Band bottom of a rhombohedral array of antidots with space group R3m

A particle in the infinite continuum has H = −∇²/(4π²) + V. The cell is spanned by two unit vectors 120° apart and a perpendicular one of length 2, with extra translations (2/3, 1/3, 1/3) and (1/3, 2/3, 2/3). With centres in fractional coordinates, V = 1 in a ball of radius 0.17 centred at (0, 0, 29/60); V = 1 in balls of radius 0.08 centred at (0, 1/2, 0.6), (1/6, 1/3, 14/15) and (1/6, 5/6, 14/15); and V = 0 elsewhere. Bound its least energy E₀.

Bounds are rounded outwards (lower ones down, upper ones up), and each term in a sum's upper bound is rounded up. Percentage widths come from the printed numbers.

The balls fill f = 3×(4π/3)×0.17³/(2×√3/2) ≈ 0.0356448 and 9×(4π/3)×0.08³/(2×√3/2) ≈ 0.011144 of the cell. So ⟨V⟩ ≈ 0.0467888, its variance is σ² ≈ 0.04460, and 0 ≤ E₀ ≤ 0.04679. Wave vectors are listed in the reciprocal basis, so exp(2πi G·r) is periodic for integers G = (h, j, l) with j + l − h divisible by 3, and |G|² = (4/3)[h² + hj + j² + 0.1875l²]. The ground state is periodic, and every wave but the constant has kinetic energy t = |G|² ≥ 19/12. Temple's bound is ⟨V⟩ − σ²/(19/12 − ⟨V⟩) ≥ 0.0177. Capping all those t at 19/12 lowers H to 19/12 + V minus 19/12 times the projector on the constant. So E is a lower bound if 19/12 + V − E is positive, with harmonic mean at least 19/12. At E = 0.029 that mean is 1/(0.0356448/(19/12 + 0.971) + 0.011144/(19/12 + 0.971) + 0.9532112/(19/12 − 0.029)) ≈ 1.583336.

The Fourier coefficients are V(G) = Σ V f F S, where F = 3(sin x − x cos x)/x³ at x = 2π|G| × radius, and S is the mean of exp(−2πi G·r) over the centres. Let w sum |V(G)|² over a set of equivalent G, so that by Parseval the w total σ². Off the constant, H ≥ t, so by the Schur complement any E below 19/12 with Σ w/(t − E) ≤ ⟨V⟩ − E is a lower bound. Try E = 0.03621, with F and w calculated from unrounded values:

G | count | t | x | F | S | w | w/(t − 0.03621) ≤
(1, 0, 1) | 6 | 19/12 | 1.34, 0.63 | 0.831, 0.961 | −0.995 − 0.105i, 0.270 − 0.196i | 0.0043939 | 0.002841
(0, 0, 3) | 2 | 2.25 | 1.60, 0.75 | 0.766, 0.944 | −0.951 − 0.309i, 0.309 + 0.951i | 0.0010362 | 0.000469
(0, 1, 2) | 6 | 7/3 | 1.63, 0.77 | 0.758, 0.942 | 0.978 + 0.208i, −0.103 + 0.317i | 0.0043336 | 0.001887
(1, 1, 0) | 6 | 4 | 2.14, 1.01 | 0.612, 0.903 | 1, −0.333 | 0.0020454 | 0.000517
(1, 0, 4) | 6 | 16/3 | 2.47, 1.16 | 0.510, 0.872 | 0.914 + 0.407i, 0.270 + 0.196i | 0.0027350 | 0.000517
(0, 2, 1) | 6 | 67/12 | 2.52, 1.19 | 0.492, 0.866 | −0.995 − 0.105i, −0.809 + 0.588i | 0.0039129 | 0.000706
(1, 1, 3) | 12 | 6.25 | 2.67, 1.26 | 0.446, 0.851 | −0.951 − 0.309i, −0.103 − 0.317i | 0.0038672 | 0.000623
(2, 0, 2) | 6 | 19/3 | 2.69, 1.26 | 0.441, 0.849 | 0.978 + 0.208i, 0.309 − 0.951i | 0.002205 | 0.000351

The remaining 0.02007, or 45% of σ², has t ≥ 91/12 and adds at most 0.002660. The total, 0.010571, is under ⟨V⟩ − E ≥ 0.010578, so E₀ ≥ 0.03621, which beats 0.029.

Now keep all waves below t = Λ, and write [g] for a function's matrix in them. Schur's bound subtracts ([V²] − [V]²)/(Λ − E) from [V]. Capping the kinetic energy at Λ replaces [V] by [1/(Λ + V − E)]⁻¹ − Λ + E, since a positive g is at least [1/g]⁻¹. Either way, E is a lower bound if t plus that matrix has no eigenvalue below E.

waves | Λ | Ritz (upper) | Schur | capped | width/(⟨V⟩ − E₀) | time
1 | 19/12 | 0.047 | 0.018 | 0.029 | 254% | 3 ms
15 | 4 | 0.0424 | 0.0348 | 0.0360 | 90% | 4 ms
51 | 91/12 | 0.0404 | 0.0381 | 0.0382 | 31% | 9 ms
155 | 16 | 0.03999 | 0.03915 | 0.03918 | 11% | 57 ms
391 | 30.25 | 0.03978 | 0.03949 | 0.03950 | 4.0% | 0.6 s
999 | 667/12 | 0.03971 | 0.03960 | 0.03960 | 1.6% | 8.3 s

So 0.03960 ≤ E₀ ≤ 0.03971. The table's percentages take ⟨V⟩ − E₀ as 0.0070788. From 155 waves on, the width falls about as Λ^−1.6. The Ritz state has kinetic energy 0.0058, and 2.4% and 1.0% of its weight in the two sets of balls, which fill 3.6% and 1.1%.

Second-order perturbation theory has Σw/t ≈ 0.0027751 + 0.0004605 + 0.0018573 + 0.0005114 + 0.0005128 + 0.0007008 + 0.0006188 + 0.0003482, plus at most 0.002647. Its energy, in [0.03635, 0.03901], is provably too low.

At other strengths:

V scaled by | ⟨V⟩ | capped, one wave | E₀ from 391 waves
−1 | −0.04679 | −0.10728 | [−0.05802, −0.05757]
0.25 | 0.01170 | 0.01015 | [0.011172, 0.011193]
1 | 0.04679 | 0.02900 | [0.03950, 0.03978]
4 | 0.18716 | 0.05358 | [0.1102, 0.1131]